The one-dimensional soft-Coulomb model of H₃

Three electrons on a continuous line repel by w(r) = 1/√(r² + 2.25), in atomic units. Fixed nuclei of charges 1, 1 and 1 at x = −2.25, −0.25 and 2.25 attract each with v(x) = −1/√((x + 2.25)² + 2.25) − 1/√((x + 0.25)² + 2.25) − 1/√((x − 2.25)² + 2.25). E is the lowest doublet, and E′ the lowest quartet. Nuclear repulsion is not included.

Bounds, including those on v and orbital energies, are rounded outwards (lower ones down, upper ones up). Gaps come from the printed numbers.

Cutting the line at ±19 with Neumann conditions can only lower E, and v ≥ −0.160 outside. With one, two or three electrons out there, their repulsion dropped and the rest bounded as below, the energy is at least −2.086 − 0.160 = −2.246, −1.266 − 2 × 0.160 = −1.586 or −3 × 0.160 = −0.480. So a lower bound for |x| < 19 holds on the whole line, up to −2.246.

At the nuclei, v(−2.25) = −2/3 − 1/√6.25 − 1/√22.5 = −1.277, v(−0.25) = −1/√6.25 − 2/3 − 1/√8.5 = −1.410 and v(2.25) = −1/√22.5 − 1/√8.5 − 2/3 = −1.220. Inside the cuts, orbitals 1 to 4 have energies of at least −1.266, −1.005, −0.749, −0.534. Dropping w gives E ≥ −2 × 1.266 − 1.005 = −3.537.

A preliminary trial state gives E ≤ −2.43. Bazley's inequality w ≥ P[P(w + c)⁻¹P]⁻¹P − c holds for any projection P and shift c > 0. If P keeps the orbital products with energy under the cutoff −2.43 + 3c, all others stay at or above −2.43, and a finite matrix gives the bound. Projected singly, the pairs in the orbitals (1,1,2), even or odd under exchange, would trade means for harmonic means:
pair | number | ⟨w⟩ | 1/⟨1/(w + 0.02)⟩ − 0.02
(1,1) even | 1 | 0.485 | 0.437
(1,2) odd | 1.5 | 0.398 − 0.083 ≈ 0.315 | 0.285
(1,2) even | 0.5 | 0.398 + 0.083 ≈ 0.481 | 0.432
First order is about −3.537 + 0.485 + 1.5 × 0.315 + 0.5 × 0.481 ≈ −2.339. The cutoff −2.37 keeps 39 doublets and gives −2.444. The best trial state's main configurations in the first eight orbitals have these uncertified weights.
orbitals | energy | in that matrix's lowest state | in the best trial state
(1,1,2) | −2 × 1.266 − 1.005 = −3.537 | 0.7990 | 0.7871
(1,2,3) | −1.266 − 1.005 − 0.749 = −3.020 | 0.1080 | 0.1131
(1,1,4) | −2 × 1.266 − 0.534 = −3.066 | 0.0774 | 0.0816
(1,1,3) | −2 × 1.266 − 0.749 = −3.281 | 0.0084 | 0.0079
(1,3,4) | −1.266 − 0.749 − 0.534 = −2.549 | 0.0025 | 0.0033
(2,2,4) | −2 × 1.005 − 0.534 = −2.544 | 0.0012 | 0.0016
(2,3,3) | −1.005 − 2 × 0.749 = −2.503 | 0.0011 | 0.0012
all others | – | 0.0024 | 0.0042

Rayleigh–Ritz with walls at ±19 gives upper bounds, and gaps are relative to w's effect, 1.10.
c | cutoff | Neumann states | lower | upper | gap | time
0.02 | −2.37 | 39 | −2.4436 | −2.4359 | 0.70% | 60 ms
0.15 | −1.98 | 94 | −2.4400 | −2.4374 | 0.24% | 50 ms
0.3 | −1.53 | 246 | −2.43896 | −2.43800 | 0.087% | 80 ms
0.7 | −0.33 | 1383 | −2.43843 | −2.43828 | 0.014% | 0.96 s
So −2.43843 ≤ E ≤ −2.43828. Removing electrons in turn (the least spin is lowest, by Lieb–Mattis) leaves H₃⁺ in [−2.08574, −2.08573], costing 0.35254 to 0.35270, then H₃²⁺ in [−1.26529, −1.26528], costing 0.82044 to 0.82046.

The same method encloses the other state.
state | bound without w (inside the cuts) | main orbitals and weight | lower | upper | minus E
lowest quartet | −3.020 | (1,2,3), 82% | −2.195860 | −2.195797 | [0.242420, 0.242633]

Moving the three nuclei gives:
spacings | nuclear repulsion | that plus E | E′ − E
1, 1.5 | w(1) + w(1.5) + w(2.5) = 1.3691 | [−1.36274, −1.36211] | [0.39140, 0.39231]
1.5, 2 | w(1.5) + w(2) + w(3.5) = 1.1340 | [−1.44846, −1.44798] | [0.31399, 0.31506]
2, 2.5 | w(2) + w(2.5) + w(4.5) = 0.953816 | [−1.48462, −1.48446] | [0.242420, 0.242633]
2.5, 3 | w(2.5) + w(3) + w(5.5) = 0.8166 | [−1.49158, −1.49090] | [0.17882, 0.17987]
3.5, 4 | w(3.5) + w(4) + w(7.5) = 0.6274 | [−1.46822, −1.46792] | [0.08427, 0.08476]
So along this path the total has a local minimum between (2, 2.5) and (3.5, 4).